Thermal correlation of the spin-½ XYZ model on the medial trellis lattice at T = 30

The infinite medial trellis lattice has sites A to E in each cell (x,y). The bonds are A–B, A–B(1,0), A–D(1,−1), A–E(0,−1), B–C, B–C(−1,0), C–D, C–E, D–E, D–E(−1,0) and their translates, where a bare letter means cell 0. Each site has Pauli matrices X, Y, Z, and H is the sum of XᵢXⱼ − 2 YᵢYⱼ + 3 ZᵢZⱼ over bonds. Bound ⟨Z₁Z₂⟩, where spin 1 is on A and spin 2 is on B, in any equilibrium state at temperature T = 30 that has all of H's symmetries.

Bounds are rounded outwards (lower ones down, upper ones up), unless marked "about". Gaps come from the printed numbers.

In equilibrium no local operator a can lower the free energy, which gives the energy–entropy balance ⟨a†[H,a]⟩/T ≥ ⟨a†a⟩ ln(⟨a†a⟩/⟨aa†⟩). The right side is convex, and so at least its tangent (1 + t)⟨a†a⟩ − c⟨aa†⟩ whenever c ≥ eᵗ.

Number the nearby sites 3 = B(1,0), 4 = D(1,−1), 5 = E(0,−1), 6 = A(−1,0), 7 = C, 8 = C(−1,0). Then [H, X₁] = 4iZ₁Y₂ + 6iY₁Z₂ + 4iZ₁Y₃ + 6iY₁Z₃ + 4iZ₁Y₄ + 6iY₁Z₄ + 4iZ₁Y₅ + 6iY₁Z₅ and [H, Z₁] = −2iY₁X₂ − 4iX₁Y₂ − 2iY₁X₃ − 4iX₁Y₃ − 2iY₁X₄ − 4iX₁Y₄ − 2iY₁X₅ − 4iX₁Y₅, and so on. Symmetry, with complex conjugation, reduces the averages needed below to m₁ = ⟨Z₁Z₂⟩, m₂ = ⟨X₁X₂⟩, m₃ = ⟨Y₁Y₂⟩, m₄ = ⟨Z₁Z₆⟩, m₅ = ⟨Z₁Z₇⟩, m₆ = ⟨Z₁Z₈⟩, m₇ = ⟨Y₁Y₄⟩, m₈ = ⟨X₁X₄⟩, m₉ = ⟨Z₁Z₄⟩, m₁₀ = ⟨X₂X₃⟩, m₁₁ = ⟨X₂X₄⟩ and m₁₂ = ⟨X₂X₅⟩. Each inequality is scaled to whole numbers.

For a lower bound:
a = −iY₂ − Z₁X₂ has ⟨a†a⟩ = 2 − 2m₁, ⟨aa†⟩ = 2 + 2m₁ and ⟨a†[H,a]⟩ = 12 − 48m₁ − 12m₂ + 12m₃ + 12m₄ + 12m₅ + 12m₆ + 8m₇ − 4m₈, and with t = 1, c = 11/4 gives 57 + 237m₁ − 12m₂ + 12m₃ + 12m₄ + 12m₅ + 12m₆ + 8m₇ − 4m₈ ≥ 0.
As no m exceeds 1 in size, m₁ ≥ −43/79, about −0.544.

For an upper bound:
a = −iY₂ has ⟨a†a⟩ = 1, ⟨aa†⟩ = 1 and ⟨a†[H,a]⟩ = −24m₁ − 8m₂, and with t = 0, c = 1 gives −3m₁ − m₂ ≥ 0.
a = −iY₂ − iY₁ + Z₁X₂ has ⟨a†a⟩ = 3 + 2m₁ − 2m₂ + 2m₃, ⟨aa†⟩ = 3 − 2m₁ + 2m₂ + 2m₃ and ⟨a†[H,a]⟩ = −8 − 56m₁ − 4m₂ + 8m₃ − 12m₄ − 12m₅ − 12m₆ + 8m₇ − 8m₈ − 12m₉ + 4m₁₀ + 4m₁₁ + 4m₁₂, and with t = 1/4, c = 9/7 gives −67 − 2914m₁ + 2074m₂ + 142m₃ − 168m₄ − 168m₅ − 168m₆ + 112m₇ − 112m₈ − 168m₉ + 56m₁₀ + 56m₁₁ + 56m₁₂ ≥ 0.
The positive operator (1 + X₁X₄)(1 − Y₁Y₄) gives 1 − m₇ + m₈ + m₉ ≥ 0.
Added with weights 1998, 1, 108, these make 41 − 8908m₁ + 76m₂ + 142m₃ − 168m₄ − 168m₅ − 168m₆ + 4m₇ − 4m₈ − 60m₉ + 56m₁₀ + 56m₁₁ + 56m₁₂ ≥ 0. As no m exceeds 1 in size, m₁ ≤ 999/8908, about 0.112.

Imposing this for every a on k connected sites, at 12 equally spaced t up to ±0.55, with stationarity and positive density matrices on k + 1 sites, is a semidefinite program. Gaps are relative to the size of a 14-site cluster's uncertified −0.097.
k | shapes of k sites | unknown averages | m₁ ≥ | m₁ ≤ | gap | time
1 | 3 | 9 | −1.000 | 0.288 | 1328% | 0.2 s
2 | 3 | 36 | −0.223 | −0.023 | 206% | 0.5 s
3 | 10 | 483 | −0.161 | −0.058 | 106% | 30 s

At k = 2, the range is [−1.000, 1.000] without the balance inequalities, [−0.442, −0.005] with only the negative t, [−0.223, −0.020] with only the positive t, and [−0.227, −0.020] with four t up to ±0.45. Leaving out stationarity changes neither end by as much as 0.001. At other temperatures, with the t spaced to suit, it is [−0.032, −0.019] at T = 120, [−0.077, −0.029] at T = 60, [−0.585, 0.040] at T = 15 and [−0.895, 0.091] at T = 15/2.